A conformal image of the disc, of degree 9

The region is the image of |z| < 1 under f = z + z²/16 + z³/12 + z⁶/48 − z⁹/36. Bound the lowest eigenvalue λ of the continuum −∇² with a hard wall.

Bounds are rounded outwards (lower ones down, upper ones up). Gaps and percentages come from the printed bounds.

Here f′ = 1 + z/8 + z²/4 + z⁵/8 − z⁸/4, and 1/8 + 1/4 + 1/8 + 1/4 ≤ 1, so Re f′ > 0 and f is one-to-one. Pulled back to the disc, with z = r exp(iθ), the problem is −∇²ψ = λ|f′|²ψ. The area is π(1 + 1/128 + 1/48 + 1/384 + 1/144) ≤ 1.03820π, so with j = 2.4048255…, Faber–Krahn gives λ ≥ j²/1.03820 ≥ 5.570. The trial state 1 − r² gives λ ≤ 1/(1/6 + 1/1536 + 1/960 + 1/21504 + 1/15840) ≤ 5.936. The torsion function solves −∇²w₁ = |f′|² term by term:

source | term of w₁ | ∫source×w₁/π
1 | (1 − r²)/4 | 0.12722
r²/64 | (1 − r⁴)/1024 | 0.00066
r⁴/16 | (1 − r⁶)/576 | 0.00133
r¹⁰/64 | (1 − r¹²)/9216 | 0.00010
r¹⁶/16 | (1 − r¹⁸)/5184 | 0.00018
r/4 × cos θ | (r − r³)/32 × cos θ | 3/4096
r³/16 × cos θ | (r − r⁵)/384 × cos θ | 0.00009
r²/2 × cos 2θ | (r² − r⁴)/24 × cos 2θ | 1/1152
r⁷/16 × cos 3θ | (r³ − r⁹)/1152 × cos 3θ | 8×10⁻⁷
−r¹³/16 × cos 3θ | −(r³ − r¹⁵)/3456 × cos 3θ | −4×10⁻⁷
r⁶/32 × cos 4θ | (r⁴ − r⁸)/1536 × cos 4θ | 4×10⁻⁷
r⁵/4 × cos 5θ | (r⁵ − r⁷)/96 × cos 5θ | 0.00003
−r¹⁰/8 × cos 6θ | −(r⁶ − r¹²)/864 × cos 6θ | 2×10⁻⁶
−r⁹/16 × cos 7θ | −(r⁷ − r¹¹)/1152 × cos 7θ | 5×10⁻⁷
−r⁸/2 × cos 8θ | −(r⁸ − r¹⁰)/72 × cos 8θ | 0.00004

The last column adds up to m₁ ≤ 0.13126. The disc with the same torsional rigidity πm₁ has a lower level (Kohler-Jobin), so λ ≥ j²/√(8m₁) ≥ 5.6435. Iterate −∇²wₙ₊₁ = |f′|²wₙ exactly, with mₙ = ∫|f′|²wₙ/π and m₀ = area/π. Then wₙ has the energy m₂ₙ₋₁/m₂ₙ, an upper bound, and the variance m₂ₙ₋₂/m₂ₙ − (m₂ₙ₋₁/m₂ₙ)². From below, Payne–Rayner's (∫ψ)² ≥ (4π/λ)∫ψ² gives λ²ⁿ⁺¹ ≥ 4/m₂ₙ, and Temple can use λ₂ ≥ 11.1, twice Faber–Krahn's bound (Krahn–Szegő).

n | m₂ₙ₋₁ | m₂ₙ | variance | Payne–Rayner | Temple | upper | Temple's gap/upper | time so far
1 | 0.13125753 | 0.022225189 | 11.834 | 5.6459 | 3.627 | 5.906 | 39% | 5 ms
2 | 0.0038846075 | 0.00068252595 | 0.17 | 5.6700 | 5.660 | 5.692 | 0.56% | 40 ms
3 | 0.00012003648 | 2.1114947×10⁻⁵ | 0.0062 | 5.6744 | 5.6837 | 5.68491 | 0.021% | 0.2 s

The best mixtures of the first two, three and four iterates put λ in [5.670, 5.686], [5.684577, 5.684636] and [5.684629, 5.684631]. Against the last upper bound, Faber–Krahn is 2.0% too low, and Kohler-Jobin 0.72%.